Ground-state bootstrap of a double well coupled to three harmonic modes

On the whole of ℝ⁴, with ħ = 1, H = ½(p_x² + p_y² + p_z² + p_w²) + V and
  V = 0.25(x² − 1)² + 0.25(y − x²)² + 3(z − y)² + (w − x²/2)².
Bound the ground energy E₀ on both sides.

Bounds, including derived ones, are rounded outwards (lower ones down, upper ones up). Widths, growth factors and percentages come from the printed numbers, and keep two significant digits.

Expanded, V = 0.75x⁴ − 0.5x²y − x²w − 0.5x² + 3.25y² − 6yz + 3z² + w² + 0.25. The ground state is invariant under x → −x. The partial derivatives of V are
  V_x = 3x³ − xy − 2xw − x
  V_y = −0.5x² + 6.5y − 6z
  V_z = −6y + 6z
  V_w = −x² + 2w
Stationarity, ⟨[H, O]⟩ = 0, gives
  O = xp_x: ⟨p_x²⟩ = 3⟨x⁴⟩ − ⟨x²y⟩ − 2⟨x²w⟩ − ⟨x²⟩
  O = yp_y: ⟨p_y²⟩ = −0.5⟨x²y⟩ + 6.5⟨y²⟩ − 6⟨yz⟩
  O = zp_z: ⟨p_z²⟩ = −6⟨yz⟩ + 6⟨z²⟩
  O = wp_w: ⟨p_w²⟩ = −⟨x²w⟩ + 2⟨w²⟩
  O = p_y: −0.5⟨x²⟩ + 6.5⟨y⟩ − 6⟨z⟩ = 0
  O = p_z: −6⟨y⟩ + 6⟨z⟩ = 0
So E₀ = ⟨ε⟩, with ε = 2.25x⁴ − 1.25x²y − 2.5x²w − x² + 6.5y² − 12yz + 6z² + 2w² + 0.25.

Every state has ⟨O†O⟩ ≥ 0, and the ground state also has ⟨O†[H, O]⟩ ≥ 0, as O cannot lower its energy. For O = ∂_x + W, with a polynomial W, these are ⟨P⟩ ≥ 0 and ⟨N⟩ ≥ 0, where
  P = xV_x + W² − W_x, N = ½V_xx − 2WV_x + 0.5|∇W|², and likewise in the other variables.

From below:
  O = ∂_x + 0.4x: P₁ = 3x⁴ − x²y − 2x²w − 0.84x² − 0.4
  O = ∂_y + 2y − 1.5z − 0.5x²: P₂ = 0.25x⁴ − 2.5x²y + 1.5x²z + 10.5y² − 12yz + 2.25z² − 2
  O = ∂_z − 1.5y + 1.9z − 0.4x²: P₃ = 0.16x⁴ + 1.2x²y − 1.52x²z + 2.25y² − 11.7yz + 9.61z² − 1.9
  O = ∂_w + 1.4w − 0.7x²: P₄ = 0.49x⁴ − 2.96x²w + 3.96w² − 1.4
  ε − 0.5P₁ − 0.5P₂ − 0.5P₃ − 0.5P₄ = 0.3x⁴ − 0.1x²y + 0.01x²z − 0.02x²w − 0.58x² + 0.125y² − 0.15yz + 0.07z² + 0.02w² + 3.1
This equals 2.75 + vᵀGv, where the positive pivots of G's Gaussian elimination show that it is a sum of squares:
  v = (w, z, y, x², 1), G = [0.02, 0, 0, −0.01, 0; 0, 0.07, −0.075, 0.005, 0; 0, −0.075, 0.125, −0.05, 0; −0.01, 0.005, −0.05, 0.3, −0.29; 0, 0, 0, −0.29, 0.35], pivots ≈ 0.020, 0.070, 0.045, 0.25, 0.014
Hence E₀ ≥ 2.75.

From above:
  O = ∂_x + 3.7x: N₅ = −22.2x⁴ + 7.4x²y + 14.8x²w + 11.9x² − 0.5y − w + 6.345
  O = ∂_y + 2.5y − 0.088z + 0.13w − 0.025x²: N₆ = −0.025x⁴ + 2.825x²y − 0.388x²z + 0.13x²w + 0.00125x² − 32.5y² + 31.144yz − 1.69yw − 1.056z² + 1.56zw + 6.387322
  O = ∂_z − 0.093y + 2.44z + 0.028w + 0.082x²: N₇ = 0.984x²y − 0.984x²z + 0.013448x² − 1.116y² + 30.396yz + 0.336yw − 29.28z² − 0.336zw + 5.9815165
  O = ∂_w + 0.133y + 0.028z + 1.4w + 0.047x²: N₈ = 0.094x⁴ + 0.266x²y + 0.056x²z + 2.612x²w + 0.004418x² − 0.532yw − 0.112zw − 5.6w² + 1.9892365
  −ε − 0.123N₅ − 0.252N₆ − 0.25N₇ − 0.414N₈ − 0.034V_y − 0.022V_z − 0.165V_w = 0.447984x⁴ − 0.728224x²y + 0.320592x²z − 0.434528x²w − 0.287206052x² + 1.969y² − 3.447288yz + 0.562128yw + 1.586112z² − 0.262752zw + 0.3184w² − 0.0275y + 0.072z − 0.207w − 4.95896318
This equals −5.2 + vᵀGv:
  v = (w, z, y, x², 1), G = [0.3184, −0.131376, 0.281064, −0.217264, −0.1035; −0.131376, 1.586112, −1.723644, 0.160296, 0.036; 0.281064, −1.723644, 1.969, −0.364112, −0.01375; −0.217264, 0.160296, −0.364112, 0.447984, −0.143603026; −0.1035, 0.036, −0.01375, −0.143603026, 0.24103682], pivots ≈ 0.32, 1.5, 0.034, 0.010, 0.053
Hence E₀ ≤ 5.2.

Give weight 1 to x and weight 2 to y, z, w and each momentum. Both conditions, for all O up to a total weight, and stationarity, for products of two such O, form a semidefinite program in the moments. Its least and greatest ⟨H⟩ bound E₀, and its duals are checked exactly. The width between the bounds is relative to the zero-point energy, E₀ − min V ≈ 3.27.

constraints | free moments | lower | upper | width | seconds
⟨V⟩ with position moments only | 14 | 0 | none | — | 0.02
weight 2, without ⟨O†[H, O]⟩ ≥ 0 | 8 | 2.81 | none | — | 0.03
weight 2 (10 operators) | 8 | 2.81 | 3.80 | 0.30 | 0.06
weight 3 (18 operators) | 24 | 3.2614 | 3.368 | 0.033 | 0.1
weight 4 (54 operators) | 62 | 3.269138 | 3.269228 | 2.8×10⁻⁵ | 2
weight 5 (90 operators) | 172 | 3.26915828 | 3.26915889 | 1.9×10⁻⁷ | 16

Trial states give E₀ ≤ 3.82 (Hartree product) and E₀ ≤ 3.2691623 (20 oscillator states a variable). The bootstrap's upper bound passes the first at weight 2.

With constraints left out at weight 4, each bound's distance from the opposite end of the best interval, [3.26915828, 3.26915889], grows by the factor in brackets:

restriction | lower | upper
no product of two momenta | 3.26835 (×39) | 3.2706 (×21)
no O above weight 2 mixes variables | 3.242 (×1300) | 3.38 (×1600)
⟨O†O⟩ only without momenta | 2.42 (×41000) | 3.282 (×180)
no O of weight 4 acts on x | 3.2628 (×300) | 3.352 (×1200)
no O of weight 4 acts on y | 3.269078 (×3.9) | 3.2705 (×19)

The same constraints bound other means. The further columns are uncertified.

mean of | certified at weight 4 | a loose optimum at weight 2, without ⟨O†[H, O]⟩ ≥ 0 | Hartree product state
y | [0.48971, 0.48982] | 1.18 | 0.44
z | [0.48971, 0.48982] | 1.18 | 0.44
w | [0.24485, 0.24491] | 0.59 | 0.22
x² | [0.48971, 0.48982] | 1.18 | 0.44
y² | [0.83664, 0.83674] | 1.95 | 0.39
z² | [0.87097, 0.87108] | 1.99 | 0.40
w² | [0.43601, 0.43604] | 0.70 | 0.40
x²y² | [0.49025, 0.49040] | not fixed | 0.17
zw | [0.14536, 0.14541] | 0.70 | 0.098

The covariance of x² and y² is in [0.08039, 0.08069], so they are correlated. O = x + 0.29xy + 0.26xz + 0.33xw − 0.14x³ has zero mean, ⟨O[H, O]⟩ ≤ 0.8341 and ⟨O²⟩ ≥ 0.9224, so E₁ − E₀ ≤ 0.905 (diagonalization gives 0.458). A Gaussian with variances 0.38, 0.2, 0.2 and 0.35, centred at (0, 0.38, 0.38, 0.19), gives E₀ ≤ 3.849, above the best upper bound by 18% of the zero-point energy.